A Landau-level droplet of ten bosons at L = 4 with Gaussian repulsion: bounds from pair numbers

Ten bosons in the plane are restricted to one Landau level, with orbitals of angular momentum 0, 1, 2, … and total angular momentum L = 4, which leaves 5 states. A pair of relative angular momentum m (even) has the energy V_m = (1/2)^m, as for a Gaussian potential in the lowest level. Bound the least interaction energy E.

After allowing for any numerical error, bounds are rounded outwards (lower ones down, upper ones up).

The energy is Σ V_m n_m, where n_m ≥ 0 is the mean number of pairs with that m, so conditions on the n_m bound it from below. The m of the 45 pairs sum to 10/2 times the part of L that isn't in the centre of mass, so Σ m n_m ≤ 10·4/2 = 20, a mean m ≤ 4/9. The optimum, on the convex hull of V_m, is n₀ = 35 and n₂ = 10, with V₀ = 1 and V₂ = 0.25, so E ≥ 35·1 + 10·0.25 → 37.50.

The guiding-centre structure factor at wave number √x is a mean square. Averaged over directions, that says S(x) = 5 exp(x/2) + Σ n_m L_m(x) ≥ 0, with Laguerre's L_m. That optimum satisfies this at all 19 points tried, so nothing is gained.

From above, the best single configuration, in the orbitals 0⁸ 2² (exponents are occupations), has n₀, n₂, n₄ ≈ 36.38, 8.25, 0.38 and, from all its unrounded n_m, E ≤ 38.47. Diagonalization gives 35.00, 10.00, 0 and E ≤ 37.51. So the pair bound is already sharp, to within 10⁻⁶ before rounding.

For L = 1 to 6, the best of these methods, rerun at each L, put E in [45.00, 45.01], [41.25, 41.26], [39.37, 39.38], [37.50, 37.51], [35.62, 35.63], [33.75, 33.76]. So it falls strictly on reaching L = 2, 3, 4, 5 and 6, where the lowest state can't be a centre-of-mass excitation.